Band minimum with Rashba spin–orbit coupling and a Zeeman term, in a centred rectangular lattice with plane group c2mm

A spin-½ particle in the infinite plane has H = p² + 0.5 p₁σy − 0.5 p₂σx + 0.05 σz + V, where p₁ and p₂ are the components of −i∇ along ∇x and across it (on the side of ∇y), and

V = 1.5 C₁ − 0.8 C₂
C₁ = cos x cos y
C₂ = cos 2y

The coordinates are the phases bᵢ·r of the conventional cell's reciprocal basis, so ∇² = ∂x² + 0.75∂y², with energies in units of ħ²b₁²/2m. Reciprocal vectors G = (h, j) have integer entries with h + j even, and |G|² = h² + 0.75j². Bound its least energy E₁ over all Bloch vectors.

Bounds are rounded outwards (lower ones down, upper ones up), and squared distances are rounded up. Percentages come from the printed numbers.

Term by term, V ≥ v = −(1.5×1 + 0.8×1) = −2.3. First bound E₀, the least energy of p² + V, whose eigenfunction is positive and so fully symmetric.

function | t = p² | mean square
f₁ = 1 | 0 | 1
f₂ = cos x cos y | 1.75 | 1/4
f₃ = cos 2y | 3 | 1/2
f₄ = cos 2x | 4 | 1/2
f₅ = cos 2x cos 2y | 7 | 1/4
f₆ = cos x cos 3y | 7.75 | 1/4

C₁f₁ = f₂
C₂f₁ = f₃
Vf₁ = 1.5 f₂ − 0.8 f₃
C₁f₂ = (1/4) f₁ + (1/4) f₃ + (1/4) f₄ + (1/4) f₅
C₂f₂ = (1/2) f₂ + (1/2) f₆
Vf₂ = 0.375 f₁ − 0.4 f₂ + 0.375 f₃ + 0.375 f₄ + 0.375 f₅ − 0.4 f₆

Orthogonal to f₁ and f₂, p² + V ≥ t + v ≥ 3 − 2.3 = 0.7. So E = −0.749 is a lower bound if the Schur complement of p² + V − E on f₁ and f₂ is nonnegative. Each other function lowers that by at most the product of its couplings over t + v − E, which leaves [[a, b], [b, c]], with
a = 0.749 − 0.32/1.449 ≥ 0.5281
c = 0.52475 − 0.0703125/1.449 − 0.0703125/2.449 − (9/256)/5.449 − 0.04/6.199 ≥ 0.4346
|b| = |0.375 + 0.15/1.449| ≤ 0.4786
As a > 0 and ac ≥ b², E₀ ≥ −0.749. From above, f₁ + u f₂ has energy (0.75 u + 0.3375 u²)/(1 + 0.25 u²), and u = −0.89 gives E₀ ≤ −0.334. More functions give −0.5170 ≤ E₀ ≤ −0.5169.

Without V the least energy is min [p² − √(0.25 p² + 0.0025)] = −0.0725, so E₁ ≥ −2.373. Multiplying the minimizing spinor plane wave by that eigenfunction gives E₁ ≤ E₀ − 0.0725 ≤ −0.589. Completing squares, H = (p₁ + 0.25σy)² + (p₂ − 0.25σx)² − 0.125 + 0.05σz + V. A gauge field, even a matrix one, can't bring the kinetic energy below that of the spinor's modulus, so this diamagnetic inequality gives E₁ ≥ E₀ − 0.125 − 0.05 ≥ −0.692. Or give a share s of p² to the spin terms and the rest to V, and add the two parts' least energies. These rows include the best of s = 0.1, 0.2, …, 0.9:

s | spin part ≥ | lattice part ≥ | E₁ ≥
0.1 | −0.626 | −0.572 | −1.198
0.3 | −0.212 | −0.712 | −0.924
0.5 | −0.130 | −0.907 | −1.037

V's symmetries, with the spin turned to match and time reversed for each reflection, leave 1/4 of the zone, a quadrilateral with corners Γ = (0, 0), (0, 1), (7/8, 0) and (1/8, 1). Keep 82 spinor waves, and use H ≥ p² − 0.5 |p| − 2.35 on the rest, with |p| ≥ |G| − max |k|, in a Schur complement at energy 0.8, to get a lower matrix. Cut the domain into cells, and let μ be the lower matrix's least eigenvalue at k, which is at most the lowest band there. For any point c, μ − |k − c|² is concave in k, so its least value at the corners bounds the whole cell. With rounded entries, eight triangles give E₁ ≥ −0.723:

corners | μ there | c | squared distance to c | least difference
Γ, (0, 1/2), (1/16, 1/2) | −0.629, −0.616, −0.615 | (0.02, 0.23) | 0.041, 0.056, 0.057 | −0.672
Γ, (1/4, 1/4), (1/16, 1/2) | −0.629, −0.625, −0.615 | (0.04, 0.23) | 0.042, 0.045, 0.056 | −0.671
Γ, (7/16, 0), (1/2, 1/2) | −0.629, −0.615, −0.585 | (0.22, 0.22) | 0.085, 0.084, 0.138 | −0.723
(0, 1/2), (0, 1), (1/16, 1/2) | −0.616, −0.542, −0.615 | (0.02, 0.65) | 0.018, 0.093, 0.019 | −0.635
(1/16, 1/2), (0, 1), (1/8, 1) | −0.615, −0.542, −0.547 | (0.08, 0.66) | 0.020, 0.094, 0.089 | −0.636
(1/16, 1/2), (1/2, 1/2), (1/8, 1) | −0.615, −0.585, −0.547 | (0.25, 0.63) | 0.048, 0.076, 0.119 | −0.666
(1/4, 1/4), (1/2, 1/2), (1/16, 1/2) | −0.625, −0.585, −0.615 | (0.25, 0.44) | 0.028, 0.066, 0.038 | −0.653
(7/16, 0), (7/8, 0), (1/2, 1/2) | −0.615, −0.547, −0.585 | (0.58, 0.19) | 0.048, 0.115, 0.079 | −0.664

Ritz's value at about (0, 0.223), found by the bisection below, gives E₁ ≤ −0.631685. The slack is the distance to the best upper bound, as a share of E₀ − E₁ ≈ 0.115. Now bisect the worst cell repeatedly, each half keeping its parent's bound if that is better. Here the corner values and distances aren't rounded.

method | E₁ ≥ | slack | time
diamagnetic | −0.692 | 52% | –
sharing, s = 0.3 | −0.924 | 254% | –
two triangles | −0.896 | 230% | 12 ms
eight triangles | −0.718 | 75% | 81 ms
30 triangles | −0.6403 | 7.5% | 0.3 s
120 triangles | −0.63202 | 0.29% | 1.2 s
500 triangles | −0.631688 | 0.0026% | 5.3 s

So −0.631688 ≤ E₁ ≤ −0.631685. At Γ the band is at least −0.6290, so the minimum isn't there. The spin terms gain between 1.58 and 1.59 times what they do without V. At other couplings:

spin–orbit terms times | E₀ − E₁ | without V | a near-best k
0.5 | [0.064, 0.065] | 0.050 | (0, 0)
1 | [0.114, 0.115] | 0.073 | (0, 0.22)
1.5 | [0.229, 0.230] | 0.145 | (0, 0.48)